34 spin-polarized electrons in a three-dimensional parabolic dot

N = 34 spin-polarized electrons have H = Σ½(pᵢ² + rᵢ²) + ΣV(rᵢⱼ) on ℝ³, in oscillator units, with V = 0.25/r for each of 561 pair distances r. This is Hooke's atom with ω = 16 in atomic units. E is the ground-state energy.

Bounds are rounded outwards (lower ones down, upper ones up), and the constants in the tangent and Onsager bounds in the safe direction. Gaps come from the printed numbers.

Filling shells gives 1 × 1.5 + 3 × 2.5 + 6 × 3.5 + 10 × 4.5 + 14 × 5.5 = 152 for V = 0, of which 150.5 is internal. Keeping fractions x of the internal kinetic energy and y of the trap leaves 150.5√(xy).

Tangent: convexity in r² gives 1/r ≥ 3/(2 × 3.25) − r²/(2 × 3.25³). Over 561 pairs that uses 34 × 0.25/3.25³ ≤ 0.24762 of the trap, so E ≥ 1.5 + 150.5√0.75238 + 210.375/3.25, at least 196.77.

Pairs: give them 0.02 of the kinetic energy and 0.26 of the trap, as 0.04p²/34 + 0.26r²/68 + 0.25/r each. Its levels are certified to be at least 0.1212 in odd states. So E ≥ 1.5 + 150.5√(0.98 × 0.74) + 561 × 0.1212 ≥ 197.65. Giving them everything, as Hall and Post do, yields 150.05.

Onsager: centre a countercharge 34 on the centre of mass, ρ = 0, filling a ball of radius 3.1. Its potential is at least 51(1 − ρ²/28.83)/3.1, and its self-energy is 693.6/3.1. Spreading each electron in a ball of radius 3.1/∛34 costs at most 0.9∛34/3.1. As field energy is positive, ΣV + 0.28533 × ½Σρᵢ² ≥ 0.25 × (335.612 − 31.979) up to rounding, so E ≥ 1.5 + 150.5√0.71467 + 75.908, at least 204.63.

From above, average the C(15, 14) determinants of least quanta at internal frequency Ω. By relative quanta q, with 1/r in units of √(Ω/2π):
q | pairs | ⟨1/r⟩ | product
1 | 2913/16 | 4/3 | 242.750
3 | 3445/16 | 1 | 215.313
5 | 2051/16 | 5/6 | 106.823
7 | 567/16 | 35/48 | 25.840
The sum is 590.726, so the energy is 1.5 + 75.25(Ω + 1/Ω) + 58.916√Ω, and Ω = 0.84 gives E ≤ 208.30.

Relative to the shift 208.30 − 152, the gaps are 20% for the tangent, 19% for pairs and 6.5% for Onsager, so 204.63 ≤ E ≤ 208.30.

For other N:
N | free | tangent point | tangent bound | radius | Onsager | Ω | upper
17 | 61.5 | 2.9 | 73.60 | 2.8 | 75.09 | 0.89 | 76.55
33 | 146.5 | 3.25 | 188.80 | 3.1 | 196.15 | 0.84 | 199.68
35 | 157.5 | 3.25 | 204.81 | 3.1 | 213.20 | 0.83 | 216.99
68 | 384 | 3.75 | 544.16 | 3.55 | 578.16 | 0.78 | 587.42